Bounds without integrals for a hindered plane rotor

(a) A plane rotor has H = −d²/dθ² + V with V = (1/4) cos θ − (1/2) cos 2θ + (1/2) cos 3θ, on 2π-periodic functions and in units of its rotational constant. E₀ is its lowest energy among states odd in θ. Enclose E₀ between the extremes of local energies.
(b) As in (a), with V = 2 cos θ − (1/2) cos 2θ + (1/2) cos 3θ.
(c) As in (a), with V = 9 cos θ − (1/2) cos 2θ + (1/2) cos 3θ.

Bounds are rounded outwards (lower ones down, upper ones up). Gaps and percentages come from the rounded numbers as printed.

(a) Writing ψ = f(θ) sin θ turns H into −∇² + V on f, where ∇²f = f″ + 2f′ cot θ, with weight sin²θ, and V gains the constant 1. With c = cos θ ∈ [−1, 1] and the constant 1 included, V = 2c³ − c² − 5c/4 + 3/2.

The positive function φ = exp(−∫W dθ) has the local energy U = Hφ/φ = V + div W − W², where div W = W′ + 2W cot θ. Barta's inequality gives E₀ ≥ inf U. If φ has finite energy, its energy is an average of U, so E₀ ≤ sup U too.

With W = (bc² + ac) sin θ, U = b²c⁶ + 2abc⁵ + (a² − b²)c⁴ + (−2ab + 5b + 2)c³ + (−a² + 4a − 1)c² − (2b + 5/4)c + 3/2 − a, and inf U is largest near a = 0.404 and b = −0.473. For W = (5c/12 − 5c²/12) sin θ,
  div W = −25c³/12 + 5c²/3 + 5c/6 − 5/12 and W² = −25c⁶/144 + 25c⁵/72 − 25c³/72 + 25c²/144
  U = 25c⁶/144 − 25c⁵/72 + 19c³/72 + 71c²/144 − 5c/12 + 13/12
  U − 1 = (25/144)c⁴(c − 1)² + (c − 2/5)²[(c + 1)(43/144 − 25c/144) + 71/360] + (1/10)(c − 1/5)² + c²/40 ≥ 0
so E₀ ≥ 1.

The same form can make sup U small instead. For W = (c/6 − c²/3) sin θ,
  div W = −5c³/3 + 2c²/3 + 2c/3 − 1/6 and W² = −c⁶/9 + c⁵/9 + c⁴/12 − c³/9 + c²/36
  U = c⁶/9 − c⁵/9 − c⁴/12 + 4c³/9 − 13c²/36 − 7c/12 + 4/3
  3/2 − U = (c + 1/2)²[(1 − c)[(c + 1)[(1/9)(c − 1)² + 1/9] + 1/6] + 119/432] + (49/432)(c + 1/14)² ≥ 0
so E₀ ≤ 3/2 = 1.5. Here φ is smooth and bounded.

So 1.00 ≤ E₀ ≤ 1.50, a gap of 20% of the height above the bottom of the well (2.48). Numerically (uncertified) E₀ ≈ 1.233. On the same scale the lower bound misses it by 9.4%, and the upper by 11%.

(b) With c = cos θ ∈ [−1, 1] and the constant 1 included, V = 2c³ − c² + c/2 + 3/2.

With W = (bc + a) sin θ, U = b²c⁴ + (2ab + 2)c³ + (a² − b² + 4b − 1)c² + (−2ab + 3a + 1/2)c − a² − b + 3/2, and inf U is largest near a = −0.378 and b = 0.553. For W = (c/2 − 5/12) sin θ,
  div W = 2c² − 5c/4 − 1/2 and W² = −c⁴/4 + 5c³/12 + 11c²/144 − 5c/12 + 25/144
  U = c⁴/4 + 19c³/12 + 133c²/144 − c/3 + 119/144
  U − 3/4 = (c + 1)[(c − 1/6)²(c/4 + 7/5) + (1/60)(c + 3/2)²] ≥ 0
so E₀ ≥ 3/4 = 0.75.

The same form can make sup U small instead. For W = (c/5 − 4/5) sin θ,
  div W = 4c²/5 − 12c/5 − 1/5 and W² = −c⁴/25 + 8c³/25 − 3c²/5 − 8c/25 + 16/25
  U = c⁴/25 + 42c³/25 + 2c²/5 − 79c/50 + 33/50
  1273/900 − U = (c + 2/3)²[(1 − c)(c/25 + 5/3) + 1/900] + (107/900)(c + 1/3)² ≥ 0
so E₀ ≤ 1273/900 < 1.42. Here φ is smooth and bounded.

So 0.75 ≤ E₀ ≤ 1.42, a gap of 17% of the height above the bottom of the well (4.02). Numerically (uncertified) E₀ ≈ 1.018. On the same scale the lower bound misses it by 6.7%, and the upper by 10%.

(c) With c = cos θ ∈ [−1, 1] and the constant 1 included, V = 2c³ − c² + 15c/2 + 3/2.

With W = (bc² + a) sin θ, U = b²c⁶ + (2ab − b²)c⁴ + (5b + 2)c³ + (a² − 2ab − 1)c² + (3a − 2b + 15/2)c + 3/2 − a², and inf U is largest near a = −1.99 and b = −0.0665. For W = (−c²/15 − 2) sin θ,
  div W = −c³/3 − 88c/15 and W² = −c⁶/225 − 59c⁴/225 − 56c²/15 + 4
  U = c⁶/225 + 59c⁴/225 + 5c³/3 + 41c²/15 + 49c/30 − 5/2
  U + 17/6 = (c + 1/2)²[(1/225)c²(c − 1/2)² + (c + 1)(119c/450 + 256/225) + 947/8100] + (13/1296)(c + 7/5)² ≥ 0
so E₀ ≥ −17/6 > −2.834.

The same form can make sup U small instead. For W = (c² − 4) sin θ,
  div W = 5c³ − 14c and W² = −c⁶ + 9c⁴ − 24c² + 16
  U = c⁶ − 9c⁴ + 7c³ + 23c² − 13c/2 − 29/2
  1 − U = −c⁶ + 9c⁴ − 7c³ − 23c² + 13c/2 + 31/2 = (1 − c)[(c + 1)[(c + 1)[(1 − c)[(c + 1)(1 − c) + 6] + 7] + 1] + 1/2] ≥ 0
so E₀ ≤ 1. Here φ is smooth and bounded.

So −2.834 ≤ E₀ ≤ 1.000, a gap of 53% of the height above the bottom of the well (7.22). Numerically (uncertified) E₀ ≈ −2.7768. On the same scale the lower bound misses it by 0.79%, and the upper by 52%.